Delsarte–Yudin bounds for 115 pure states on ℂP² with the frame potential (1 − r²)^(9/2)

N = 115 pure states of a system with 3 levels act as classical particles. Unit vectors x and y have the distance r = √(1 − |⟨x,y⟩|²). The energy E sums (1 − r²)^(9/2) over all 6555 pairs, and E₀ is its minimum. Particles may coincide.

Bounds are rounded outwards (lower ones down, upper ones up). Gaps and the slack on the trial come from the printed bounds.

With t = |⟨x,y⟩|², a pair has f(t) = t^(9/2). The zonal polynomials of ℂP² are P₁ = (3t − 1)/2, P₂ = (10t² − 8t + 1)/3, P₃ = (35t³ − 45t² + 15t − 1)/4, P₄ = (126t⁴ − 224t³ + 126t² − 24t + 1)/5, P₅ = (462t⁵ − 1050t⁴ + 840t³ − 280t² + 35t − 1)/6, … By the addition theorem, each structure factor S_k = 1 + (2/115) Σ_pairs P_k(t) is a sum of squares. For h = Σ c_k P_k,
E = 6612.5 c₀ − 57.5 h(1) + Σ_pairs (f − h) + 57.5 Σ_(k≥1) c_k S_k,
so E₀ ≥ 6612.5 c₀ − 57.5 h(1) if h ≤ f and c₁, c₂, … ≥ 0. Numerically f = 0.0559 + 0.269 P₁ + 0.373 P₂ + 0.233 P₃ + 0.0650 P₄ + 0.00488 P₅ − 0.000310 P₆ + (5.14×10⁻⁵) P₇ − (1.26×10⁻⁵) P₈ + … The negative P₆ term rules out h = f.

Linear programs find h, and interval arithmetic proves h ≤ f. The dual optimum (uncertified) gives a particle w partners at each contact point t, and its first negative S_k shows the least degree worth trying next.
degree | t (w) with w ≥ 0.01 | f(t) | lower bound | next S_k ≤ −0.002 (k ≤ 20) | seconds
1 | 0.327 (114) | 0.007 | 43 | S₂ = −20 | 0.04
2 | 0 (37.3), 0.487 (76.7) | 0, 0.039 | 172 | S₃ = −15 | 0.04
3 | 0.148 (70.5), 0.618 (43.5) | 0.0002, 0.115 | 287.6 | S₄ = −7.2 | 0.08
4 | 0 (17.8), 0.257 (66.5), 0.681 (29.7) | 0, 0.002, 0.177 | 310.92 | S₅ = −4.8 | 0.05
5 | 0 (15.3), 0.227 (62.4), 0.631 (35.3), 1 (0.92) | 0, 0.001, 0.126, 1 | 312.251 | S₇ = −2.4 | 0.06
7 | 0.017 (19.2), 0.242 (60), 0.638 (33.9), 1 (0.84) | 1×10⁻⁸, 0.002, 0.132, 1 | 312.2860 | S₈ = −1.0 | 0.07
9 | 0 (12.1), 0.093 (13.2), 0.256 (54.7), 0.641 (33.2), 1 (0.81) | 0, 2×10⁻⁵, 0.002, 0.135, 1 | 312.2901 | – | 0.08

The best of 15 descents has, numerically, 115 inequivalent sites, with t from 1×10⁻⁵ to 0.911. Its S_k start 4×10⁻⁸, 5×10⁻⁸, 6×10⁻⁷, 1.3×10⁻⁵, 0.0031, 2.8, 0.44, 0.93. Its verified energy gives 312.2901 ≤ E₀ ≤ 312.3822. Random positions average 366.71, so the correlation energy (the amount that the upper bound saves) is 54.33. Relative to the correlation energy, the gap is 496% at degree 1, 258% at 2, 46% at 3, 2.7% at 4, 0.24% at 5, 0.18% at 7 and 0.17% at 9.

A short certificate is exactly
h = 0.055919 + 0.26843 P₁ + 0.373 P₂ + 0.23258 P₃ + 0.06483 P₄ + 0.00498 P₅ + 0.00026 P₇,
with h ≤ f proved on 12 subintervals. It has h(1) = 0.999999 against f(1) = 1, so E₀ ≥ 312.264. Its slack on the trial is 0.118. From unrounded values, the S_k supply 6.4% of that, including S₇ (5.6%). The table shares out the rest, assigning the trial's pairs to the nearest local minimum of f − h.
t | P₁, P₂, P₃, P₄, P₅, P₇ | f | h | pairs | share of slack
0.015 | −0.478, 0.294, −0.196, 0.134, −0.089, −0.031 | 6×10⁻⁹ | −0.000004 | 1362 | 6.1%
0.241 | −0.139, −0.116, 0.123, −0.035, −0.039, −0.019 | 0.001656 | 0.001653 | 3209 | 20.4%
0.637 | 0.456, −0.013, −0.164, −0.063, 0.062, −0.01 | 0.131410 | 0.131406 | 1904 | 47.6%
1 | 1, 1, 1, 1, 1, 1 | 1.000000 | 0.999999 | 80 | 19.5%

The same h gives E₀ ≥ 0.0279595N² − 0.4999995N for every N.
N | lower | upper
113 | 300.514 | 300.629
114 | 306.361 | 306.477
115 | 312.264 | 312.3822
116 | 318.223 | 318.343
117 | 324.237 | 324.359